Is there a bond in the 8kπ state of LiH³⁺?

An electron in ℝ³ has H = −½Δ − 3/r_A − 1/r_B in atomic units, with A and B fixed R apart. In ξ = (r_A+r_B)/R and η = (r_B−r_A)/R, the level that becomes 8k in the united atom, 8kπ, has axial angular momentum m = 1, no node in ξ and 6 nodes in η. With its energy E(R), does W = E + 3/R have a well, or dip under its limit at infinite R?

Bounds are rounded outwards (lower ones down, upper ones up), with the well's depth rounded down and distances after "good to" up. The percentage comes from the printed numbers.

The levels 2pπ, 3dπ, … differ only in η nodes and never cross. At large R the first 6 go to A's n = 2 to 6 and B's n = 2, so 8kπ ends at −9/98 on A, with n = 7 and parabolic numbers n₁ = 0, n₂ = 5. There W ≈ −9/98 + 2/R − 35/(2R²) − 833/(3R³) (uncertified), which repels at long range through the charges 1 and 2 of the fragments.

With E = −2p²/R², 2r_Ar_B(H−E) is the sum of X = −∂(ξ²−1)∂ + 1/(ξ²−1) + p²(ξ²−1) − 4Rξ on ξ > 1 and Y = −∂(1−η²)∂ + 1/(1−η²) + p²(1−η²) − 2Rη on |η| < 1. X's lowest eigenvalue α and Y's seventh β grow with p and cancel at the level, so 8kπ lies above a trial energy exactly when α + β > 0 there. On Laguerre and Legendre series, X and Y are diagonal plus a sum of squares. Dropping the squares beyond a cut gives exact floors under α and β, and zeroing the coefficients beyond it gives ceilings.
An uncertified scan of the curve suggests three distances, and their energies the trial value W = −0.066, where p² = 1.5R + 0.033R²:
R = 30, p² ≈ 74.700: α ≥ −100 and β ≥ 102, so α + β ≥ 2.
R = 40, p² ≈ 112.80: α ≤ −132.7 and β ≤ 131.5, so α + β ≤ −1.2.
R = 50, p² ≈ 157.50: α ≥ −166 and β ≥ 167, so α + β ≥ 1.
So W is under −0.066 at 40 but above it at 30 and 50, and has a minimum between. Shorter cuts at N Laguerre and L Legendre terms show how many that takes:
N | L | W(30) ≥ | W(40) ≤ | W(50) ≥ | well? | time
2 | 10 | −0.0950 | −0.0586 | −0.2414 | undecided | 10 ms
2 | 12 | −0.0706 | −0.0650 | −0.1468 | undecided | 10 ms
2 | 14 | −0.0660 | −0.0670 | −0.1002 | undecided | 10 ms
2 | 16 | −0.0653 | −0.0675 | −0.0702 | undecided | 20 ms
3 | 18 | −0.0588 | −0.0677 | −0.0650 | yes | 30 ms
3 | 20 | −0.0588 | −0.0677 | −0.0647 | yes | 30 ms

Closer triples narrow it. W(38) is at least 0.00060 under W(36) and 3.9×10⁻⁵ under W(40). W(38.8) is at least 2.9×10⁻⁶ under W(38.6) and 2.3×10⁻⁶ under W(39). W(38.8) is at least 5.1×10⁻⁸ under W(38.78) and 2.0×10⁻⁹ under W(38.82). So a minimum lies within 0.02 of 38.8, where W ≤ −0.0678.

Here are more enclosures along 8kπ. The kinetic energy T, and W's slope, which the virial theorem gives as −(W+T)/R from unrounded values, are uncertified.
R | E | W + 9/98 | T | slope
23 | [−0.1579, −0.1578] | [0.0643, 0.0645] | 0.186 | −0.0069
31 | [−0.1578, −0.1577] | [0.0308, 0.0310] | 0.126 | −0.0021
38 | [−0.1468, −0.1467] | [0.0239, 0.0241] | 0.0723 | −0.00012
49 | [−0.1262, −0.1261] | [0.0268, 0.0270] | 0.0506 | 0.00029
53 | [−0.1209, −0.1208] | [0.0275, 0.0277] | 0.0641 | 2×10⁻⁶
62 | [−0.1144, −0.1143] | [0.0258, 0.0260] | 0.0819 | −0.00026
97 | [−0.1044, −0.1043] | [0.0183, 0.0185] | 0.0891 | −0.00016

To cover the gaps between these points, note that the product RE falls as R grows, with slope −T. So a floor under E at R keeps W ≥ −0.071 inwards as far as (RE + 3)/(−0.071):
E(53) ≥ −0.1209 gives RW ≥ −3.4077, good to 48.
E(48) ≥ −0.1278 gives RW ≥ −3.1344, good to 44.2.
E(44.2) ≥ −0.1345 gives RW ≥ −2.9449, good to 41.5.
E(41.5) ≥ −0.1398 gives RW ≥ −2.8017, good to 39.5.
E(39.5) ≥ −0.1438 gives RW ≥ −2.6801, good to 37.8.
E(37.8) ≥ −0.1471 gives RW ≥ −2.56038, good to 36.1.
E(36.1) ≥ −0.1504 gives RW ≥ −2.42944, good to 34.3.
E(34.3) ≥ −0.1534 gives RW ≥ −2.26162, good to 31.9.
E(31.9) ≥ −0.1568 gives RW ≥ −2.00192, good to 28.2.
E(28.2) ≥ −0.16 gives RW ≥ −1.512, good to 21.3.
E(21.3) ≥ −0.156 gives RW ≥ −0.3228, good to 5.
E(5) ≥ −0.127 gives RW ≥ 2.365, good to 0.
That is 12 steps. W ≥ −0.0685 takes 26 steps (0.3 s). W ≥ −0.0679 takes 71 steps (0.8 s).

So the least W for R ≤ 53 is in [−0.0679, −0.0678], a gap of 2.8% of the depth 0.00355 that comes next. Leaving the well outwards costs at least 0.00355 hartree, as W(53) ≥ −0.06425. Its bottom is at least 0.023 above −9/98, so this well is only metastable.